Young-diagram inequalities for the SU(3) chain of corner-sharing triangular bipyramids

For each n ∈ ℤ, the sites aₙ, bₙ, cₙ and dₙ have three states (colours), P swaps two sites, and

H = Σₙ [2 [P(aₙ, bₙ) + P(aₙ, cₙ) + P(aₙ, dₙ) + P(bₙ, aₙ₊₁) + P(cₙ, aₙ₊₁) + P(dₙ, aₙ₊₁)] + 3 [P(bₙ, cₙ) + P(bₙ, dₙ) + P(cₙ, dₙ)]].

Bound the ground-state energy per cell, e, in exact rationals.

Bounds and percentage ranges are rounded outwards (lower ends down, upper ends up). The gap and percentages come from the printed bounds.

Averaged over n, let x = ⟨P(aₙ, bₙ) + P(aₙ, cₙ) + P(aₙ, dₙ) + P(bₙ, aₙ₊₁) + P(cₙ, aₙ₊₁) + P(dₙ, aₙ₊₁)⟩/6 and y = ⟨P(bₙ, cₙ) + P(bₙ, dₙ) + P(cₙ, dₙ)⟩/3, so that e = 12x + 9y. A block here is two groups of sites, with one coupling inside each and one between them. The sum P(A) of all swaps in a group equals Σ(column − row) over the boxes of its Young diagram, which has at most three rows and is written by row lengths. The swaps across are P(A; B) = P(A ∪ B) − P(A) − P(B), and α⊗β → γ gives the diagrams of A, B and A ∪ B. A block's lowest level, averaged over its images under the lattice's symmetries, is a linear inequality on the means, and a linear program combines these.

Single bonds give x ≥ −1 and y ≥ −1, so e ≥ −12 − 9 = −21. Such blocks of three gain nothing in x and y alone.

Blocks of four sites:
- P(a₁, a₂; b₁, c₁) is least for [11]⊗[2] → [211], at −2 + 1 − 1 = −2, tied with [2]⊗[11] → [211] and [2]⊗[2] → [22], so x ≥ −1/2 (the last optimum had −1).
- P(a₁, b₁, c₁, d₁) is least in [211], at −1 − 2 + 1 = −2, so x + y ≥ −2/3 (was −2).
Then e = 3x + 9(x + y) ≥ −3/2 − 6 = −15/2 = −7.5. An optimal point is x = −1/2, y = −1/6.

Blocks of five sites:
- 3P(b₁, c₁, d₁; a₁, a₂) + 5P(b₁, c₁, d₁) is least for [111]⊗[11] → [221], at 3(−2 + 3 + 1) + 5×(−3) = −9, tied with [111]⊗[2] → [311] and [21]⊗[2] → [221], so 6x + 5y ≥ −3 (was −23/6).
Then e = (6/5)x + (9/5)(6x + 5y) ≥ −3/5 − 27/5 = −6. An optimal point is x = −1/2, y = 0.

Blocks of six sites:
- P(b₁, c₁, d₁, b₂, c₂; a₂) is least for [32]⊗[1] → [321], at 0 − 2 = −2, tied with [41]⊗[1] → [411], so x ≥ −2/5 (was −1/2).
Then e = (6/5)x + (9/5)(6x + 5y) ≥ −12/25 − 27/5 = −147/25 = −5.88. An optimal point is x = −2/5, y = −3/25.

All two-group blocks of up to six among seven consecutive sites (ordered a₁, b₁, c₁, d₁, a₂, …), with 7 unknowns, stay at −147/25.

From above, take products of antisymmetrized blocks. A swap is −1 inside one, and between blocks its mean is the chance of equal colours. Periods of 1, 2 and 3 cells were searched.
- Single sites, repeated every cell: give colour 1 to a₁, colour 2 to b₁, d₁ and colour 3 to c₁. Then x = 0 and y = (2×0 + 1)/3 = 1/3, so e ≤ 3.
- Pairs, repeated every two cells: antisymmetrize a₁b₁ in colours {1, 2}, c₁d₁ in colours {1, 3}, a₂b₂ in colours {2, 3} and c₂d₂ in colours {1, 3}. Then x = (−2×1 + 10×1/4)/12 = 1/24 and y = (4×1/4 − 2×1)/6 = −1/6, so e ≤ −1.
- Up to three sites, repeated every cell: antisymmetrize b₁c₁d₁ in a singlet; give colour 1 to a₁. Then x = 1/3 and y = −1, so e ≤ −5.

Numerically, weighted clusters of 9 sites certify e ≥ −5.50001 (0.5 s for the best cluster tried), and a matrix-product state of bond dimension 8 certifies e ≤ −5.49999 (0.8 s). The gap between the rational bounds −147/25 and −5 is 0.880, about 7.0% of the best upper bound's depth below the infinite-temperature energy of 7. By the numerical bounds, the rational lower bound's own error is 43 to 44% of that gap.

The matrix-product state has x = −0.08333 and y = −0.50000 (uncertified). Its excess over −147/25 is the sum of each inequality's slack times its multiplier:

inequality | slack | multiplier | product
x ≥ −2/5 | 0.31667 | 6/5 | 0.3800
6x + 5y ≥ −3 | within 0.0001 of 0 | 9/5 | neglected

These products, from the rounded means, add up to 0.3800.

With coupling J on the y bonds, e = 12x + 3Jy. The inequalities above give:

J | optimal x, y | e ≥
0 to 10/3 | −2/5, −3/25 | −24/5 − (9/25)J
10/3 to 8 | 1/3, −1 | 4 − 3J

The trial state that gave −5 now has energy 4 − 3J, so it is a ground state for 10/3 ≤ J ≤ 8.